Eight quantum particles joined as a tree with four leaves: bounds from springs

Eight distinguishable particles of mass 1 move in the three-dimensional continuum at zero total momentum. They are bonded along 12, 13, 25, 34, 56, 57, 58, and H = Σpᵢ²/2mᵢ + Σ_bonds v(r), with ħ = 1. Bound the ground-state energy E for v = −1/r and v = r⁴.

Bounds are rounded outwards (lower ones down, upper ones up), and the constants in their formulas in the safe direction. Percentages come from the printed numbers.

If the kinetic energy is at least Σap², with each p conjugate to its bond, then E is at least the sum of the lowest levels e(a) of ap² + v. The naive split divides each particle's 1/2m equally among its bonds. Any springs kr²/2 on the bonds give a split that wastes nothing: if their ground state has ⟨r²⟩ = (3/2)D on a bond, then a = kD²/2 and p = Σₗ⟨rₗ·r⟩pₗ/⟨r²⟩ (optimized Hall–Post). In the tables D, a and e are rounded down in turn, and sums count each bond of a row. For k = 1 the normal modes' z = ω² solve (z − 1)³(z⁴ − 11z³ + 39z² − 47z + 8) = 0, and are 0.202, 1, 1, 1, 2.25, 3.45, 5.10, so Σω = ΣD ≈ 9.065.
bonds | naive a | D | a
12 | 1/4 + 1/4 = 1/2 | 1.27726 | 0.81569
13 | 1/4 + 1/4 = 1/2 | 1.29274 | 0.83558
25 | 1/4 + 1/8 = 3/8 | 1.21973 | 0.74387
34 | 1/4 + 1/2 = 3/4 | 1.35803 | 0.92212
56, 57, 58 | 1/8 + 1/2 = 5/8 | 1.30566 | 0.85237

For v = −1/r, scaling gives e(a) = −0.25/a. The best springs obey k ∝ 1/D^(3/2), solved by iteration (0.06 s) and rounded.
bond | naive e | e at k = 1 | tuned k | D | a | e
12 | −0.5000 | −0.3065 | 0.85 | 1.3828 | 0.8126 | −0.3077
13 | −0.5000 | −0.2992 | 0.78 | 1.4669 | 0.8392 | −0.2980
25 | −0.6667 | −0.3361 | 1 | 1.2413 | 0.7704 | −0.3246
34 | −0.3334 | −0.2712 | 0.61 | 1.7275 | 0.9101 | −0.2747
56 (×3) | −0.4000 | −0.2933 | 0.76 | 1.4918 | 0.8456 | −0.2957
Summing over bonds gives E ≥ −3.2001 (naive), −2.0929 (k = 1) and −2.0921 (tuned k). Parabolas α + 0.0239 kr²/2 that touch v lie above it, so envelope theory gives Σα + (3/2)Σω ≤ −2.7884 + 12.0244 × √0.0239, and E ≤ −0.9294. A Gaussian with variances sD has ⟨H⟩ ≤ 3.0061/s − 4.6201/√s, so E ≤ −1.7751 at s = 1.69. Write it as exp(−ρ²/4s). Any function of this hyperradius ρ sees at most −0.57260∇² − 20.405/ρ in 21 dimensions, the operator that reproduces those terms, so E ≤ −1.8178. On a tree, a product of two-body ground states has no cross terms, so E ≤ 7 e(1) ≤ −1.7500.
Thus −2.0921 ≤ E ≤ −1.8178. Relative to the best upper bound, the three splits fall short by 76%, 15% and 15%, and the envelope misses by 49%. Tuning the springs closes under 1% of the gap left at k = 1.

For v = r⁴, scaling gives e(a) ≥ 3.79967 a^(2/3). The best springs obey k ∝ D, solved by iteration (0.07 s) and rounded.
bond | naive e | e at k = 1 | tuned k | D | a | e
12 | 2.393 | 3.31713 | 0.96 | 1.30440 | 0.81670 | 3.31986
13 | 2.393 | 3.37083 | 0.97 | 1.31224 | 0.83515 | 3.36968
25 | 1.975 | 3.11944 | 0.93 | 1.26096 | 0.73935 | 3.10679
34 | 3.136 | 3.59973 | 1 | 1.35907 | 0.92353 | 3.60340
56 (×3) | 2.777 | 3.41584 | 0.97 | 1.32643 | 0.85331 | 3.41835
Summing over bonds gives E ≥ 18.228 (naive), 23.65465 (k = 1) and 23.65478 (tuned k). Parabolas α + 4.06 kr²/2 that touch v lie below it, so envelope theory gives Σα + (3/2)Σω ≥ −6.749 + 13.375 × √4.06, and E ≥ 20.200. A Gaussian with variances sD has ⟨H⟩ ≤ 3.3439/s + 182.09 s², so E ≤ 23.954 at s = 0.209. Functions of its hyperradius see at most −0.63694∇² + 0.37700 ρ⁴ in 21 dimensions, so E ≤ 23.885. On a tree, a product of two-body ground states has no cross terms, so E ≤ 7 e(1) ≤ 26.598, as e(1) ≤ 3.79968.
Thus 23.65478 ≤ E ≤ 23.885. Relative to the best upper bound, the three splits fall short by 24%, 0.96% and 0.96%, and the envelope misses by 15%. Tuning the springs closes under 1% of the gap left at k = 1.